Two qubits with XX coupling, and two modes with bond and transverse coupling

With Pauli matrices X, Y, Z and untruncated oscillators a and b, in units of a's quantum,
H = 0.5(Z₁ + Z₂) − 0.25X₁X₂ + a†a + b†b + 0.4X₁X₂(a + a†) + 0.4(X₁ + X₂)(b + b†).
Bound the ground energy E from below, by sums of squares and by constraints on the ground state's moments.

Bounds are rounded outwards (lower ones down, upper ones up). Gaps and percentages come from the printed numbers, unless stated otherwise.

H is real and commutes with Z₁Z₂(−1)^(b†b) and the relabelling (2 → 1, 1 → 2). A Ritz state with up to 10 quanta gives E ≤ −1.4067048, which is S ≈ 0.376 below the uncoupled level at −1.031. Dropping the squares A†A with A = 0.4X₁X₂ + a and A†A with A = 0.4(X₁ + X₂) + b leaves −0.48 + 0.5(Z₁ + Z₂) − 0.57X₁X₂, so E ≥ −1.6311, a gap of 0.60 S.

Any other squares A†A may be dropped too, if what remains acts on the qubits alone. Letting A combine a, a†, b, b† and qubit operators of the same symmetry gives −1.4493, closing 81% of that gap. Further terms in A, the best pair first, with the runners-up in brackets:
X₁X₂b and X₁X₂b†: −1.4338, 88% closed (in their place, the pair with Z₁Z₂b would reach about −1.4369 and that with Y₁Y₂b −1.4383).
(X₁b + X₂b) and (X₁b† + X₂b†): −1.4238, 92% closed (in their place, the pair with (i(Y₁Z₂b + Z₁Y₂b)) would reach about −1.4266 and that with X₁X₂a −1.4283).
Y₁Y₂a and Y₁Y₂a†: −1.4205, 94% closed (in their place, the pair with Z₁Z₂a would reach about −1.4206 and that with (i(Y₁Z₂b + Z₁Y₂b)) −1.4219).
(i(Y₁a + Y₂a)) and (i(Y₁a† + Y₂a†)): −1.4095, 99% closed (in their place, the pair with (X₁Z₂a + Z₁X₂a) would reach about −1.4095 and that with (i(Y₁Z₂b + Z₁Y₂b)) −1.4180).
(X₁Z₂a + Z₁X₂a) and (X₁Z₂a† + Z₁X₂a†): −1.4087, 99% closed (in their place, the pair with Y₁Y₂b would reach about −1.4088 and that with Z₁Z₂b −1.4088).

Pruned and rounded, such a certificate is H = R + Σ Qᵢⱼvᵢ†vⱼ, with Q positive semidefinite and given by its lower triangle:
v = (Z₁ + Z₂, X₁X₂, i(X₁Y₂ + Y₁X₂), Y₁Y₂, a, a†),
Q = [0.019; 0.03, 0.212; −0.037, −0.097, 0.084; −0.03, −0.051, 0.062, 0.052; −0.02, 0.356, −0.044, 0.034, 0.975; 0.02, 0.044, −0.044, −0.034, 0, 0.025].
v = (X₁ + X₂, i(Y₁ + Y₂), b, b†, X₁X₂b, X₁X₂b†),
Q = [0.17; −0.092, 0.08; 0.215, −0.089, 0.472; 0.095, −0.089, 0.072, 0.104; 0.168, −0.06, 0.068, 0.068, 0.375; −0.078, 0.06, −0.068, −0.068, −0.072, 0.049].
Expanding reproduces H's terms with oscillators, for example:
X₁b: 0.215 + 0.095 + 0.168 − 0.078 = 0.4
X₁X₂a: 0.356 + 0.044 = 0.4
a†a: 0.975 + 0.025 = 1
b†b: 0.472 + 0.104 + 0.375 + 0.049 = 1
Z₁a: −0.02 + 0.02 = 0
iY₁b: 0.089 − 0.089 = 0
iX₁Y₂a: 0.044 − 0.044 = 0
Y₁Y₂a: 0.034 − 0.034 = 0
X₁Z₂b: 0.06 − 0.06 = 0
b²: 0.072 − 0.072 = 0
What remains is R = −1.148 − 0.002(Z₁ + Z₂) − 0.306X₁X₂ − 0.308(Y₁Y₂ + Z₁Z₂), whose lowest eigenvalue gives E ≥ −1.461. This short version closes 76% of the first gap.

Allowing every A that is linear in the oscillators is the same as minimizing ⟨H⟩ over moments of degree 2 with all ⟨A†A⟩ ≥ 0, and gives −1.4080. An eigenstate also has ⟨[H, O]⟩ = 0, which that optimum violates. Of the most violated cases, these four gain most, with shares from unrounded bounds:
[H, X₁X₂a] = −0.4 − X₁X₂a + i(X₁Y₂a + Y₁X₂a) has the mean 0.0097. Imposed alone, it closes 3.3% of what is left.
[H, X₁Z₂b] = −0.4Z₂ − 0.4iX₁Y₂ + 0.5iY₂b − X₁Z₂b + iY₁Z₂b − 0.8i(Y₂ab + Y₂a†b) − 0.8i(X₁Y₂b² + X₁Y₂b†b) has the mean −0.0085. Imposed alone, it closes 3.1% of what is left.
[H, Z₁Z₂a] = 0.4Y₁Y₂ − Z₁Z₂a − 0.8i(Y₁Z₂ab + Y₁Z₂b†a + Z₁Y₂ab + Z₁Y₂b†a) has the mean −0.010. Imposed alone, it closes 2.9% of what is left.
[H, iY₁b] = −0.4Z₁ − 0.4iY₁X₂ + X₁b − iY₁b + 0.5Z₁X₂b − 0.8(Z₁b² + Z₁b†b) − 0.8(Z₁X₂ab + Z₁X₂a†b) has the mean 0.012. Imposed alone, it closes 2.9% of what is left.
A ground state has ⟨O†[H, O]⟩ ≥ 0 as well, since O cannot lower its energy. The cases that limit the fourth moments are
O = a²: ⟨0.8X₁X₂a†²a + 2a†²a²⟩ ≤ 0.
O = ab: ⟨0.4(X₁a†b†a + X₂a†b†a) + 0.4X₁X₂a†b†b + 2a†b†ab⟩ ≤ 0.
O = b²: ⟨0.8(X₁b†²b + X₂b†²b) + 2b†²b²⟩ ≤ 0.

In the table O runs over the products whose commutator fits the degree, and ⟨Oᵢ†[H, Oⱼ]⟩ is a positive matrix. A row keeps the bound from a subset of its constraints if that came out higher.
constraints | moments | lower bound | gap/S | time
degree 2: squares | 44 | −1.4080 | 0.0034 | 20 ms
and [H, O] | 44 | −1.40753 | 0.0022 | 20 ms
and O†[H, O] | 44 | −1.40753 | 0.0022 | 60 ms
degree 4: squares alone | 189 | −1.4080 | 0.0034 | 0.2 s
and O†[H, O] for O = a², ab, b² | 189 | −1.406742 | 9.9e-5 | 0.1 s
and [H, O] | 189 | −1.406727 | 5.9e-5 | 0.2 s
and O†[H, O] | 189 | −1.4067064* | 4.3e-6 | 0.6 s
*Proved, but the solver was too inaccurate to tell whether these constraints give more.
Squares of degree 4 alone gain nothing, as their quartic terms cannot cancel. The solver's residuals are bounded with the ground state's ‖aᵏψ‖ ≤ 0.4ᵏ and ‖bᵏψ‖ ≤ 0.8ᵏ, which follow from taking those powers for O. Maximizing ⟨H⟩ under the last row's constraints gives E ≤ −1.4067029 with no trial state.

With ⟨H⟩ held below the Ritz bound, the sixth row encloses these moments of the equal mixture of ground states:
moment | first row's optimum (uncertified) | proved
⟨Z₁⟩ | −0.660 | [−0.6603, −0.6601]
⟨X₁X₂⟩ | 0.613 | [0.6137, 0.6139]
⟨X₁b⟩ | −0.496 | [−0.4949, −0.4947]
⟨X₁X₂a⟩ | −0.243 | [−0.2378, −0.2377]
⟨a²⟩ | 0.097 | [0.0950, 0.0951]
⟨a†a⟩ | 0.076 | [0.0736, 0.0737]
⟨b†b⟩ | 0.318 | [0.3150, 0.3152]